Building Bazley's bound for ¹A₁g, ³E₁u and ¹E₁u in LiH₆⁷⁺ (centred hexagon, R = 1.5 bohr)

Two electrons move in the continuum around fixed nuclei: H(1), H(2), H(3), H(4), H(5) and H(6) go round a regular hexagon, at a distance R from Li at its centre, where R = 1.5. In atomic units Ĥ = h₁ + h₂ + 1/r₁₂, with h = −∇²/2 − 3/r_Li − 1/r_H(1) − 1/r_H(2) − 1/r_H(3) − 1/r_H(4) − 1/r_H(5) − 1/r_H(6). Energies omit the nuclear repulsion, 6·1/1.5 + 6·3/1.5 + 6·1/2.598 + 3·1/3 ≈ 19.309. The point group is D6h, with Li at (0, 0, 0) and H(1) at (1.50, 0, 0) and the others placed by symmetry. In each of the sectors ¹A₁g (totally symmetric), ³E₁u (transforming like x) and ¹E₁u, the levels are E₀ ≤ E₁ ≤ …, with each multiplet counted once. Which configurations carry the lower bound on E₀?

Bounds are rounded outwards (lower ones down, upper ones up). Gaps and percentages come from the printed numbers.

The states of h below −2.1 are counted by the eigenvalues above 1 of its Birman–Schwinger kernel. Expanding that in 1995 Sturmians, with a bound on the rest, shows that eigenvalue number 24 is at most 0.963, so there are only 23: 4×a₁g + 3×e₁u + 3×a₂u + 2×e₂g + e₁g + b₁u + b₂u + e₂u. Gaussian orbitals |i⟩ approximate those, and e₁g + 2×a₁g + e₁u + b₁u + a₂u + e₂g more, marked °, allow for correlation. Bounds on their residuals prove h ≥ Σ eᵢ|i⟩⟨i| − 2.1(1 − P), where P projects on all 33. These are the main ones used below, with their radius about the centre of charge, their mean inverse distance from each kind of centre (which shows where they sit) and their e:

orbital | √⟨r²⟩ | ⟨1/r_Li⟩ | ⟨1/r_H(1)⟩ | e
1a₁g | 0.578 | 3.00 | 0.67 | −8.506
1e₁u | 1.35 | 0.92 | 0.71 | −5.138
2a₁g | 1.54 | 1.07 | 0.69 | −4.821
1a₂u | 1.30 | 0.99 | 0.58 | −4.431
1e₂g | 1.7 | 0.67 | 0.69 | −3.901
1e₁g | 1.9 | 0.63 | 0.52 | −3.191
3a₁g | 1.8 | 0.69 | 0.51 | −3.173
2e₁u | 2.2 | 0.72 | 0.53 | −3.020
4a₁g | 2.7 | 0.64 | 0.44 | −2.683
3e₁u | 2.5 | 0.47 | 0.44 | −2.267
2e₁g° | 1.9 | 0.82 | 0.53 | −1.868
5a₁g° | 2.0 | 0.73 | 0.64 | −1.786
4e₁u° | 1.9 | 1.21 | 0.64 | −1.659
6a₁g° | 1.9 | 2.77 | 0.58 | −1.221

Without repulsion a configuration has its bare energy, the sum of its e. A state with an electron outside P is only known to lie above −8.506 − 2.1 = −10.606, a ceiling on every bound from these orbitals. Bazley's projection restores part of the repulsion: by Cauchy–Schwarz, 1/r₁₂ is at least the operator that is (Q r₁₂ Q)⁻¹ on a set Q of configurations and 0 elsewhere, so that replacement lowers every level. A bound is set either by an eigenvalue of the matrix inside Q or by something left outside. Q starts from the lowest configuration. Each later step adds the lowest one outside if that holds the bound down, and otherwise the one that gains most at that step. The first few give a certificate: with their bare energies D on a diagonal and a rounded matrix M ≥ Q r₁₂ Q, completing squares in D + M⁻¹ − x leaves as many negative ones as there are eigenvalues below x. That is done with the exact M⁻¹ and shown rounded, without terms under 0.0005, and rounding M and x can leave it a little below the table's row for the same configurations. The conclusions use each table's last row, and not these short certificates.

¹A₁g has 6·7/2 (a₁g⊗a₁g) + 4·5/2 (e₁u⊗e₁u) + 4·5/2 (a₂u⊗a₂u) + 3·4/2 (e₂g⊗e₂g) + 2·3/2 (e₁g⊗e₁g) + 2·3/2 (b₁u⊗b₁u) + 1·2/2 (b₂u⊗b₂u) + 1·2/2 (e₂u⊗e₂u) = 55 configurations. From above, 64 correlated Gaussians give −15.2925, which leaves 1.7195 to recover from bare (1a₁g)².

added to Q | its bare energy | bound set by | E₀ ≥ | recovered
(1a₁g)² | −8.506 − 8.506 = −17.012 | Q's matrix | −15.644 | 79.6%
1a₁g 2a₁g | −8.506 − 4.821 = −13.327 | Q's matrix | −15.578 | 83.4%
1a₁g 6a₁g° | −8.506 − 1.221 = −9.727 | Q's matrix | −15.556 | 84.7%
1a₁g 4a₁g | −8.506 − 2.683 = −11.189 | Q's matrix | −15.522 | 86.7%
1a₁g 3a₁g | −8.506 − 3.173 = −11.679 | Q's matrix | −15.512 | 87.2%
1a₁g 5a₁g° | −8.506 − 1.786 = −10.292 | Q's matrix | −15.504 | 87.7%
1e₁u 4e₁u° | −5.138 − 1.659 = −6.797 | Q's matrix | −15.499 | 88.0%
all 55 |  | Q's matrix | −15.430 | 92.0%

For the first three, with x = −15.56:

rows of M | rows of M⁻¹, to four decimals | diagonal of D + M⁻¹ − x
0.732  −0.256  −0.104 | 1.4809  0.2711  0.1408 | 0.0289
−0.256  1.515  −0.224 | 0.2711  0.7243  0.1249 | 2.9573
−0.104  −0.224  1.525 | 0.1408  0.1249  0.6837 | 6.5167

The quadratic form is about 6.517(v₃ + 0.022v₁ + 0.019v₂)² + 2.955(v₂ + 0.091v₁)² + 0.0015v₁². Outside Q nothing is below 1a₁g 3a₁g at −11.679, so E₀ ≥ −15.56, against the table's −15.556.

³E₁u has 6·4 (a₁g⊗e₁u) + 4·3 (e₁u⊗e₂g) + 4·2 (a₂u⊗e₁g) + 3·2 (e₂g⊗b₁u) + 3·1 (e₂g⊗b₂u) + 2·1 (e₁g⊗e₂u) = 55 configurations. From above, 64 correlated Gaussians give −12.8678, which leaves 0.7762 to recover from bare 1a₁g 1e₁u.

added to Q | its bare energy | bound set by | E₀ ≥ | recovered
1a₁g 1e₁u | −8.506 − 5.138 = −13.644 | Q's matrix | −12.951 | 89.3%
1a₁g 2e₁u | −8.506 − 3.020 = −11.526 | Q's matrix | −12.928 | 92.2%
1e₁u 2a₁g | −5.138 − 4.821 = −9.959 | Q's matrix | −12.917 | 93.7%
1a₁g 4e₁u° | −8.506 − 1.659 = −10.165 | Q's matrix | −12.910 | 94.6%
2a₁g 2e₁u | −4.821 − 3.020 = −7.841 | Q's matrix | −12.906 | 95.1%
2a₁g 4e₁u° | −4.821 − 1.659 = −6.480 | Q's matrix | −12.902 | 95.6%
1e₁u 1e₂g | −5.138 − 3.901 = −9.039 | Q's matrix | −12.899 | 96.0%
all 55 |  | Q's matrix | −12.884 | 97.9%

For the first three, with x = −12.918:

rows of M | rows of M⁻¹, to four decimals | diagonal of D + M⁻¹ − x
1.443  −0.359  −0.243 | 0.7374  0.1257  0.0781 | 0.0114
−0.359  2.081  0.041 | 0.1257  0.5021  0.0045 | 1.8941
−0.243  0.041  2.228 | 0.0781  0.0045  0.4573 | 3.4163

The quadratic form is about 3.416(v₃ + 0.023v₁ + 0.001v₂)² + 1.894(v₂ + 0.066v₁)² + 0.0013v₁². Outside Q nothing is below 1a₁g 3e₁u at −10.773, so E₀ ≥ −12.918, against the table's −12.917.

¹E₁u has 6·4 (a₁g⊗e₁u) + 4·3 (e₁u⊗e₂g) + 4·2 (a₂u⊗e₁g) + 3·2 (e₂g⊗b₁u) + 3·1 (e₂g⊗b₂u) + 2·1 (e₁g⊗e₂u) = 55 configurations. From above, 64 correlated Gaussians give −12.7504, which leaves 0.8936 to recover from bare 1a₁g 1e₁u.

added to Q | its bare energy | bound set by | E₀ ≥ | recovered
1a₁g 1e₁u | −8.506 − 5.138 = −13.644 | Q's matrix | −12.878 | 85.7%
1a₁g 2e₁u | −8.506 − 3.020 = −11.526 | Q's matrix | −12.836 | 90.4%
1a₁g 4e₁u° | −8.506 − 1.659 = −10.165 | Q's matrix | −12.813 | 93.0%
1e₁u 1e₂g | −5.138 − 3.901 = −9.039 | Q's matrix | −12.806 | 93.8%
1a₂u 1e₁g | −4.431 − 3.191 = −7.622 | Q's matrix | −12.804 | 94.0%
1a₂u 2e₁g° | −4.431 − 1.868 = −6.299 | Q's matrix | −12.802 | 94.2%
1e₂g 2e₁u | −3.901 − 3.020 = −6.921 | Q's matrix | −12.800 | 94.4%
all 55 |  | Q's matrix | −12.788 | 95.8%

For the first three, with x = −12.814:

rows of M | rows of M⁻¹, to four decimals | diagonal of D + M⁻¹ − x
1.305  −0.434  −0.153 | 0.8685  0.2437  0.1803 | 0.0385
−0.434  2.036  −0.661 | 0.2437  0.6340  0.2800 | 1.9220
−0.153  −0.661  1.630 | 0.1803  0.2800  0.7440 | 3.3930

The quadratic form is about 3.393(v₃ + 0.053v₁ + 0.083v₂)² + 1.899(v₂ + 0.120v₁)² + 0.0013v₁². Outside Q nothing is below 1a₁g 3e₁u at −10.773, so E₀ ≥ −12.814, against the table's −12.813.

Taking out of the full Q every configuration with an orbital of one symmetry lowers the bounds by:

orbitals | ¹A₁g | ³E₁u | ¹E₁u
a₁g | 1.582 (to bare (1a₁g)²) | 0.760 (to bare 1a₁g 1e₁u) | 0.856 (to bare 1a₁g 1e₁u)
e₁u | 0.036 | 0.760 (to bare 1a₁g 1e₁u) | 0.856 (to bare 1a₁g 1e₁u)
a₂u | 0.019 | 0.004 | 0.007
e₂g | under 0.001 | 0.009 | 0.016
e₁g | 0.001 | 0.004 | 0.007
b₁u | under 0.001 | under 0.001 | 0.001
b₂u | under 0.001 | under 0.001 | under 0.001
e₂u | under 0.001 | under 0.001 | under 0.001

The full bounds took 71 s. In the vector that attains each (uncertified), the slack comes from the projected repulsion and from replacing h by e. Those two parts reach from the unrounded bound up to that vector's own true energy, and so need not add up to the gap to the Gaussians' upper bound. That gap is also given relative to the ionization energy (the ion's ground energy, from a separate trial function, less this level's upper bound: −8.505 + 15.292 = 6.787 for ¹A₁g, −8.505 + 12.867 = 4.362 for ³E₁u, −8.505 + 12.750 = 4.245 for ¹E₁u).

sector | leading weights | true − projected repulsion | ⟨h₁ + h₂⟩ − bare | gap
¹A₁g | (1a₁g)² 0.981, 1a₁g 2a₁g 0.014, 1a₁g 6a₁g° 0.0011 | 1.6511 − 1.5010 = 0.1501 | 0.0063 | 0.1375 (2.0%)
³E₁u | 1a₁g 1e₁u 0.991, 1a₁g 2e₁u 0.0070, 1e₁u 2a₁g 0.00085 | 0.7517 − 0.7370 = 0.0147 | 0.0031 | 0.0162 (0.37%)
¹E₁u | 1a₁g 1e₁u 0.981, 1a₁g 2e₁u 0.015, 1a₁g 4e₁u° 0.0018 | 0.8528 − 0.8128 = 0.0400 | 0.0045 | 0.0376 (0.89%)